Pairing of 36 active nucleons in orbits of a spherical Nilsson potential: quasi-spin bounds

Above a frozen core, the model keeps six levels (1d5/2, 0h11/2, 1d3/2, 2s1/2, 0h9/2, 0i13/2) at ε = 0, 1.4, 2.4, 2.7, 6.7, 7.5 MeV, with room for Ω = 3, 6, 2, 1, 5, 7 time-reversed pairs. All 36 nucleons are paired (seniority 0). With p_j pairs in level j, and S₊ = Σ S_j₊ creating a pair in any state,
H = 2.8 p₂ + 4.8 p₃ + 5.4 p₄ + 13.4 p₅ + 15 p₆ − G S₊S₋, G = 1.5 MeV.
Bound the lowest energy E in this sector.

Bounds are rounded outwards (lower ones down, upper ones up), and the terms that go into them to the safe side. Gaps come from the printed numbers, unless stated otherwise.

The levels are quasi-spins 3/2, 3, 1, 1/2, 5/2, 7/2, with S_j₊S_j₋ = p_j(Ω_j − p_j + 1). The Fermi sea p = (3, 6, 2, 1, 5, 1) gives E ≤ 113.8 − 1.5·(3·1 + 6·1 + 2·1 + 1·1 + 5·1 + 1·7) = 77.8. The total quasi-spin is ≤ 12, so its Casimir gives S₊S₋ ≤ 18·7 = 126 and E ≥ 113.8 − 1.5·126 = −75.2. The state φ that attains 126 fills each level to 3/4, and has energy (3/4)·203.8 − 189 ≤ −36.1.

Pair vibrations (RPA). Close the lowest five levels, with 17 pairs and energy 98.8. Let b = S_j₋/√Ω_j above and S_j₊/√Ω_j below. Then b†b is at most the number of excitations and [b, b†] ≤ 1, so Bogoliubov's sum of squares for true bosons, if stable, still bounds H from below. Give the bosons the coupling 0.062, and bound the other 1.438 of G by the Casimir. The modes solve
3/z + 6/(z − 2.8) + 2/(z − 4.8) + 1/(z − 5.4) + 5/(z − 13.4) + 7/(15 − z) = 1/0.062.
At z = 14.21 the left side is at most 0.212 + 0.526 + 0.213 + 0.114 + 6.173 + 8.861 < 1/0.062, so this chemical potential is stable, and the roots below that are ≤ 0.16, 3.16, 4.94, 5.5 and 14.06. Their shifts from the closed levels give the zero-point energy, and the extra pair counts at the chemical potential, so E ≥ 98.8 + 14.21 − (0.16 − 0) − (3.16 − 2.8) − (4.94 − 4.8) − (5.5 − 5.4) − (14.06 − 13.4) − 1.438·126 ≥ −69.6.

Cauchy–Schwarz. Here the hole ordering S₊S₋ = S₋S₊ + 12 does better. With weights w = 0.13, 0.21, 0.1, 0.05, 0.21, 0.3 of sum 1, S₋S₊ ≤ Σ S_j₋S_j₊/w_j, so H ≥ Σ f_j(p_j) − 18 with convex f_j:
f₁ = −(1.5/0.13)(p + 1)(3 − p), increments −11.5, 11.5, 34.6
f₂ = 2.8 p − (1.5/0.21)(p + 1)(6 − p), increments −25.8, −11.5, 2.8, 17.1, 31.4, 45.7
f₃ = 4.8 p − (1.5/0.1)(p + 1)(2 − p), increments 4.8, 34.8
f₄ = 5.4 p − (1.5/0.05)(p + 1)(1 − p), increments 35.4
f₅ = 13.4 p − (1.5/0.21)(p + 1)(5 − p), increments −8.0, 6.3, 20.5, 34.8, 49.1
f₆ = 15 p − (1.5/0.3)(p + 1)(7 − p), increments −10.0, 0, 10.0, 20.0, 30.0, 40.0, 50.0
The 18 smallest increments end at 34.8 (next: 34.8) and give p = (3, 5, 2, 0, 3, 5), so E ≥ 0 − 28.86 + 9.6 − 30 − 16.95 + 15 − 18 ≥ −69.3.

Two-level pieces. Write H as a sum of five pieces, each with one step of the spectrum and a share of G, so that E is at least the sum of their minima. With q pairs above level k, a piece is tridiagonal in q, for two quasi-spins that Perron–Frobenius makes maximal.
k | piece | quasi-spins | q | lowest ≥
1 | 2.8 q − 0.15 S₊S₋ | 3/2, 21/2 | 15 to 18 | 24.39
2 | 2 q − 0.21 S₊S₋ | 9/2, 15/2 | 9 to 15 | −4.78
3 | 0.6 q − 0.06 S₊S₋ | 11/2, 13/2 | 7 to 13 | −2.00
4 | 8 q − 0.9 S₊S₋ | 6, 6 | 6 to 12 | −44.85
5 | 1.6 q − 0.18 S₊S₋ | 17/2, 7/2 | 1 to 7 | −14.90
Piece 1 has diagonal (25.8, 29.8, 34.4, 39.6) and off-diagonal −0.15·(√288, √340, √216). Shifted by −24.39, its pivots are 1.41, 0.814, 0.615, 7.3 > 0.
Piece 2 has diagonal (2.88, 4.04, 6.04, 8.88, 12.56, 17.08, 22.44) and off-diagonal −0.21·(√540, √880, √1008, √936, √700, √360). Shifted by 4.78, its pivots are 7.66, 5.71, 4.02, 2.62, 1.56, 2.04, 19 > 0.
Piece 3 has diagonal (0.6, 0.72, 1.08, 1.68, 2.52, 3.6, 4.92) and off-diagonal −0.06·(√528, 30, √1080, √1056, √840, √468). Shifted by 2.00, its pivots are 2.60, 1.99, 1.45, 1.00, 0.720, 1.40, 5.7 > 0.
Summing all five, E ≥ −42.14.

Barta. No off-diagonal element of H is positive, so E is at least the least local energy Hψ/ψ of any ψ > 0. With the amplitude Π x_j^p_j on each placement of the 18 pairs, Hψ/ψ = Σ 2ε_j p_j − G[18 + (Σ p_j/x_j)(Σ (Ω_j − p_j) x_j)]. For x = 1, 0.938, 0.894, 0.882, 0.705, 0.67, the five lowest of the 265 fillings p and the highest are
(3, 6, 2, 1, 5, 1): 113.8 − 1.5·(18 + 21.353·4.02) ≥ −41.96
(3, 6, 2, 1, 4, 2): 115.4 − 1.5·(18 + 21.427·4.055) ≥ −41.93
(3, 6, 2, 1, 3, 3): 117 − 1.5·(18 + 21.501·4.09) ≥ −41.91
(3, 6, 2, 1, 2, 4): 118.6 − 1.5·(18 + 21.575·4.125) ≥ −41.90
(3, 6, 2, 1, 0, 6): 121.8 − 1.5·(18 + 21.723·4.195) ≥ −41.90
(0, 6, 2, 1, 5, 4): 158.8 − 1.5·(18 + 22.83·5.01) ≥ −39.77
So E ≥ −41.96.

The projected BCS state (S₁₊ + 0.93 S₂₊ + 0.89 S₃₊ + 0.87 S₄₊ + 0.7 S₅₊ + 0.66 S₆₊)¹⁸|0⟩/18! has a squared norm of about 45.4, the t¹⁸ coefficient of (1 + t)³ (1 + 0.8649 t)⁶ (1 + 0.7921 t)² (1 + 0.7569 t) (1 + 0.49 t)⁵ (1 + 0.4356 t)⁷. It has ⟨p⟩ ≈ 2.50, 4.87, 1.59, 0.789, 3.52, 4.74 and, from unrounded values, Σ 2ε_j⟨p_j⟩ ≤ 143.7204 and ⟨S₊S₋⟩ ≥ 122.98981, so E ≤ 143.7204 − 1.5·122.98981 ≤ −40.764. Barta's least and greatest local energies Hψ/ψ for a converged ψ > 0 (265 components, 30 ms) give −40.769 ≤ E ≤ −40.768, with ⟨p⟩ ≈ 2.50, 4.87, 1.59, 0.789, 3.50, 4.75. That upper bound is a gain of 118.568 MeV on the sea, of which this projected state misses 0.0034%.

The column G = 1.5 gives the gap from each lower bound above to −40.768, as a share of that gain. The other two use their own gains, and retuned, unrounded bounds.
method | G = 0.375 | G = 1.5 | G = 6 | time
Casimir | 151% | 29% | 6.6% | <1 ms
bosons | 86% | 24% | 5.6% | 0.2 s
Cauchy–Schwarz | 24% | 24% | 22% | 80 ms
two-level pieces | 15% | 1.2% | 0.066% | 0.1 s
Barta | 12% | 1.0% | 0.054% | 50 ms